The lowest [3,1]Pᵉ level of four electrons on a many-valley donor of charge 13, from its neighbours in Z

In an isotropic effective-mass model, four electrons with spin and valley labels are bound to a fixed charge Z = 13. In the continuum and in effective hartree, H = Σᵢ(pᵢ²/2 − 13/rᵢ) + Σᵢ<ⱼ 1/rᵢⱼ. The sector [3,1]Pᵉ has an orbital function of Young symmetry [3,1] (three electrons can share an orbital, but not four), L = 1 and even parity, with multiplets at E₁ ≤ E₂ ≤ …. Separate calculations give lower bounds on E₁ for two other values of the attracting charge Z, and for each a trial state with kinetic energy at most T, ⟨Σ1/rᵢ⟩ at least A and repulsion at most B:
Z | E₁ ≥ | T | A | B
10 | −108.6226 | 108.6208 | 23.2066 | 14.8250
18 | −374.2720 | 374.2699 | 43.2058 | 29.1661
What do these prove about E₁ at Z = 13, with no new integrals?

Bounds are rounded outwards (lower ones down, upper ones up), with square roots rounded up and E₁/Z² down. Gaps come from the printed bounds.

E₁ is a minimum over states, so each row gives an upper bound T − 13A + B. Shrinking all lengths by s makes that s²T − s(13A − B), whose least value is −(13A − B)²/(4T).
From Z = 10: 13A − B = 286.8608, so E₁ ≤ −178.2400 as it stands, and E₁ ≤ −189.3953 at s ≈ 1.3205.
From Z = 18: 13A − B = 532.5093, so E₁ ≤ −158.2394 as it stands, and E₁ ≤ −189.4128 at s ≈ 0.7114.

Without repulsion the sector begins with 1s²2p² at −211.25, so E₁ ≥ −(5/4)Z² ≥ −211.25. Gaps below are measured from −189.4128, relative to the 21.8372 between these two.

1. In lengths 1/Z, H/Z² has a unit attracting charge and a positive repulsion of strength 1/Z. So E₁/Z² can only rise as Z falls, and E₁ ≥ (13/18)² × (−374.2720) ≥ −195.2222, a gap of 27%.
2. A minimum of linear functions of Z is concave, and lies above its chords. As 13 = (5/8)·10 + (3/8)·18, E₁ ≥ (5/8)(−108.6226) + (3/8)(−374.2720) ≥ −208.2412, a gap of 86%. Even −(5/4)Z² alone would lose (5/4) × 3 × 5 = 18.8 to this chord, against the 18.8 lost here.
3. Likewise E₁/Z² is concave in 1/Z. As 1/13 = (25/52)/10 + (27/52)/18, E₁ ≥ 169[(25/52)(−1.0862260) + (27/52)(−1.1551605)] ≥ −189.6212, a gap of 0.95%.
4. By the dilation above, √(−E₁) is a maximum of the linear functions (ZA − B)/(2√T), so it's convex in Z. Then √(−E₁) ≤ (5/8) × 10.422217 + (3/8) × 19.346111, and E₁ ≥ −189.5765, a gap of 0.75%.
5. Its slope never exceeds the limit √(5/4), so Z = 10 alone gives √(−E₁) ≤ 10.422217 + 3 × 1.118034, and E₁ ≥ −189.7870, a gap of 1.7%.

Thus −189.5765 ≤ E₁ ≤ −189.4128, by step 4. Uncertified, an interpolation of separate variational energies at Z = 4, 6, 10 and 18 gives E₁ ≈ −189.4898, and step 4 with those energies as inputs gives −189.5743. So of the gap of 0.1637, about 0.0770 is in the borrowed trial state, 0.0845 in the chord and 0.0022 in the given lower bounds.